Closed-form bounds for a C₂₃H₁₇ radical with four hexagons in the Hubbard model

The molecule is C₂₃H₁₇, with the SMILES [CH2]c1cccc2cc(C=Cc3ccccc3)c3ccccc3c12. Its 23 carbons, numbered in that order, have one π orbital each, and the 26 bonds are 1–2–…–16, 17–18–…–23, 2–23, 6–23, 8–17, 11–16 and 17–22. The Hamiltonian is H = −t Σ hᵢⱼ + U Σ nᵢ↑nᵢ↓, where hᵢⱼ = Σσ (c†ᵢσ cⱼσ + h.c.) hops along a bond. Here t = 1 and U = 1, so energies are in units of t.

We bracket E₀, the lowest energy of this finite lattice model with 23 π electrons, from the bond graph and its spectrum. Working figures are rounded, while bounds come from interval arithmetic.

Bounds are rounded outwards (lower ones down, upper ones up), and working figures to the nearest. Gaps and percentages come from the printed bounds.

The graph is bipartite, with the 12 atoms 1, 3, 5, 7, 9, 11, 13, 15, 17, 19, 21 and 23 on one sublattice and 11 on the other, so by Lieb's theorem the ground state has spin 1/2. Its adjacency matrix A has one zero eigenvalue, and the others are ±x, where y = x² solves y¹¹ − 26y¹⁰ + 289y⁹ − … − 204 = 0. So x = 2.4998, 2.1551, 2.0084, 1.7561, 1.4142, 1.3272, 1.2280, 1, 0.8944, 0.8600 and 0.4240. Dropping the repulsion gives E₀ ≥ −2Σx ≥ −31.135.

At half filling the repulsion equals 0.5Σ(nᵢ − 1)². Shared equally among each atom's bonds, it leaves 26 dimers, whose lowest states are singlets at w/2 − √(w²/4 + 4), with w the mean of 1/degree over the two ends.

degrees | bonds | w | energy ≥
1 and 3 | 1 | 2/3 | −1.6943
2 and 2 | 10 | 1/2 | −1.7656
2 and 3 | 10 | 5/12 | −1.8025
3 and 3 | 5 | 1/3 | −1.8403

These add up to −46.5768, worse than dropping the repulsion. Give each atom all of its repulsion and half of each hop. Its d neighbours act as one orbital with hopping √d/2, so that star's lowest energy is 0.25 − √(0.0625 + d). With one of degree 1, 15 of degree 2 and seven of degree 3, E₀ ≥ −0.7808 − 15×1.1862 − 7×1.5000 = −29.0738.

Langer and Mattis's bound splits H − 5.75 by spin, into two copies of Tσ + 0.25Σsᵢ(nᵢσ − ½), where Tσ is one spin's hopping and sᵢ = 2nᵢ,−σ − 1 = ±1 is conserved. With s the diagonal matrix of those signs, each is at least −½tr√(A² + 0.0625 − 0.25(As + sA)). Changing sign on one sublattice reverses only the last term, so by concavity it can be dropped:
E₀ ≥ 5.75 − tr√(A² + 0.0625) ≈ 5.75 − 2(2.5123 + 2.1696 + 2.0239 + 1.7738 + 1.4361 + 1.3505 + 1.2532 + 1.0308 + 0.9287 + 0.8956 + 0.4922) − 0.25 = −26.2334, and the certified bound is E₀ ≥ −26.234.

For upper bounds, let the two spins fill the negative levels of −A with opposite staggered potentials ±Δ. At Δ = 0.05, with ω = √(x² + Δ²), each eigenvalue ±x contributes −x²/ω to the hopping energy and Δ/ω to the total staggered moment.

x | eigenvalues | ω | x²/ω | Δ/ω
2.4998 | 2 | 2.500 | 2.500 | 0.020
2.1551 | 2 | 2.156 | 2.154 | 0.023
2.0084 | 2 | 2.009 | 2.008 | 0.025
1.7561 | 2 | 1.757 | 1.755 | 0.028
1.4142 | 2 | 1.415 | 1.413 | 0.035
1.3272 | 2 | 1.328 | 1.326 | 0.038
1.2280 | 2 | 1.229 | 1.227 | 0.041
1.0000 | 2 | 1.001 | 0.999 | 0.050
0.8944 | 2 | 0.896 | 0.893 | 0.056
0.8600 | 2 | 0.861 | 0.859 | 0.058
0.4240 | 2 | 0.427 | 0.421 | 0.117
0.0000 | 1 | 0.050 | 0.000 | 1.000

The hopping energy is −31.110, and the moment per atom is m = 0.0862. Each atom's double occupancy is (1 − mᵢ²)/4, and uneven moments only lower the total, so this spin-density wave's repulsion is at most 5.75(1 − m²) ≈ 5.707, and E₀ ≤ −25.402. A self-consistent unrestricted determinant reaches −25.480, with |n↑ − n↓| = 0.61 (1), 0.20 (3), 0.19 (5), 0.10 (23), 0.07 (2), 0.05 (4), 0.03 (7, 21), 0.02 (6, 8, 17, 19), 0.01 (9, 10, 18, 20, 22), 0.004 (12, 16), 0.003 (14), 0.001 (11) and 0.0009 (13, 15) on the atoms in brackets.

A product of singlets puts the six-electron ground state on the hexagons {2, 3, 4, 5, 6, 23}, {11, 12, 13, 14, 15, 16} and {17, 18, 19, 20, 21, 22} (at most −6.6011 each) and the two-electron one on 7–8 and 9–10 (0.5 − √4.25 = −1.5616 each), and leaves one electron on atom 1. The other six bonds average to zero, so E₀ ≤ −22.926.

With the unrestricted determinant, −26.234 ≤ E₀ ≤ −25.480, a gap of 3.0% of that state's binding energy from separate atoms. The ground state is also a trial state at any other U′, with energy E₀ + (U′ − 1)D, where D = Σ⟨nᵢ↑nᵢ↓⟩. Langer and Mattis's bound is −31.135 at U′ = 0 and −20.786 at U′ = 2.5, so (−20.786 + 25.480)/1.5 ≤ D ≤ (−25.480 + 31.135)/1. The mean double occupancy D/23 therefore lies between 0.136 and 0.246.